Delsarte–Yudin bounds for 200 particles on the sphere S¹² with the Yukawa repulsion exp(−3r)/r

N = 200 classical particles lie on the unit sphere in ℝ¹³, and r is the chord between two. The energy E sums exp(−3r)/r over all 19900 pairs, and E₀ is its minimum.

Bounds are rounded outwards (lower ones down, upper ones up). Gaps come from the printed bounds, and shares of the gap are rounded so that they add up.

Write exp(−3r)/r as f(t), with t = x·y = 1 − r²/2. The zonal polynomials of S¹² are P₁ = t, P₂ = (13t² − 1)/12, P₃ = (5t³ − t)/4, P₄ = (85t⁴ − 30t² + 1)/56, P₅ = (323t⁵ − 170t³ + 15t)/168, P₆ = (2261t⁶ − 1615t⁴ + 255t² − 5)/896, … By the addition theorem, each structure factor S_k = 1 + (1/100) Σ_pairs P_k(t) is a sum of squares. For h = Σ c_k P_k,
E = 20000 c₀ − 100 h(1) + Σ_pairs (f − h) + 100 Σ_(k≥1) c_k S_k,
so E₀ ≥ 20000 c₀ − 100 h(1) if h ≤ f and c₁, c₂, … ≥ 0.

Where should h touch f? The uniform moments are ⟨t^j⟩ = 0, 1/13, 0, 1/65, 0, 1/221, … If S₁ to S_m vanished, a particle's 199 partners would have Σ t^j = 200⟨t^j⟩ − 1 = −1, 187/13, −1, 27/13, −1, −21/221, … up to j = m. Rule m, the Gauss or Radau quadrature for these sums, puts w partners at each root t of a polynomial. As f's derivatives are nonnegative, its Hermite interpolant there is an h ≤ f. Each has c_k ≥ 0, and proves E₀ ≥ 100 Σ w f. The last column is the rule's own 1 + Σ w P_(m+1)(t), which no real configuration can make negative. All entries are calculated from the unrounded t and w.
m | polynomial | t (w) | f(t) | lower bound | S_(m+1)
1 | 199t + 1 | −0.005 (199) | 0.01003 | 199.5 | −16
2 | (t + 1)(429t − 29) | −1 (13.54), 0.068 (185.46) | 0.001239, 0.01218 | 227.4 | −16
3 | 403t² + 26t − 29 | −0.302 (89.47), 0.238 (109.53) | 0.004890, 0.01995 | 262.28 | −1.5
4 | (t + 1)(435t² − 6t − 29) | −1 (1.19), −0.251 (101.17), 0.265 (96.64) | 0.001239, 0.005490, 0.02172 | 265.62 | −0.33
5 | 240t³ + 195t² − 22t − 13 | −0.845 (2.45), −0.237 (102.48), 0.270 (94.07) | 0.001635, 0.005671, 0.02206 | 266.00 | 2.6
At m = 6, the rule has a root outside (−1, 1). Rule 5 has S₇ = 0.85, S₈ = 0.66, S₉ = 0.86, S₁₀ = 1.2, S₁₁ = 1.0, and nothing negative up to k = 20, so by duality those degrees add nothing.

For an explicit h of degree 5, round the nodes to −0.8, −0.8, −0.2, −0.2, 0.3, 0.3 (doubled where h is tangent). Calculated unrounded and shown to 6 decimals, f's divided differences are
order 0: 0.001777, 0.001777, 0.006187, 0.006187, 0.024285, 0.024285
order 1: 0.003304, 0.007349, 0.014559, 0.036197, 0.078921
order 2: 0.006742, 0.012016, 0.043276, 0.085449
order 3: 0.008791, 0.028418, 0.084346
order 4: 0.017842, 0.050844
order 5: 0.030001
h = 0.001777 + 0.003304(t + 0.8) + 0.006742(t + 0.8)² + 0.008791(t + 0.8)²(t + 0.2) + 0.017842(t + 0.8)²(t + 0.2)² + 0.030001(t + 0.8)²(t + 0.2)²(t − 0.3)
= 0.010087 + 0.026128t + 0.043837t² + 0.066077t³ + 0.068845t⁴ + 0.030001t⁵
= 0.014518 + 0.041108 P₁ + 0.062894 P₂ + 0.065494 P₃ + 0.045357 P₄ + 0.015604 P₅.
Here f − h = (t + 0.8)²(t + 0.2)²(t − 0.3)² f⁽⁶⁾(ξ)/720 ≥ 0, h(1) = 0.244975 and E₀ ≥ 265.8.

The best of 93 numerical descents has, numerically, 100 kinds of site, with t from −1 to 0.433. Its verified energy gives 266.00 ≤ E₀ ≤ 267.56. Random positions average 299.21, so the correlation energy (the amount that the upper bound saves) is 31.65. Relative to the correlation energy, the gap is 215% at degree 1, 127% at 2, 17% at 3, 6.1% at 4 and 4.9% at 5.

Of the remaining gap of 1.56, Σ (f − h) supplies 45.9% (all shares are uncertified, and from unrounded values). Here the trial's pairs are assigned to the relaxed optimum's nearest shell in t:
r | partners, relaxed | partners, trial | share of gap
1.208 | 94.1 | 97.32 | 33.8%
1.573 | 102 | 100.68 | 10.2%
1.921 | 2.45 | 1 | 1.9%
The S_k supply 54.1%. Forbidding P_k at degree 5 adds the last column to the relative gap. A 0 means zero within the solvers' tolerance.
k | c_k | relaxed S_k | trial S_k | share of gap | loss
1 | 0.0406 | 0 | 0 | 0% | 585%
2 | 0.0611 | 0 | 0.00046 | 0.2% | 210%
3 | 0.0616 | 0 | 0 | 0% | 102%
4 | 0.0403 | 0 | 0.21 | 53.9% | 12%
5 | 0.0127 | 0 | 0 | 0% | 1.2%

No slack term can exceed the gap, so a ground state has every r ≥ 0.25 (by interval bounds on the last f − h; the trial's least is 1.065) and S₁ ≤ 1.56/(100c₁) ≤ 0.39, or |Σx| ≤ 8.9.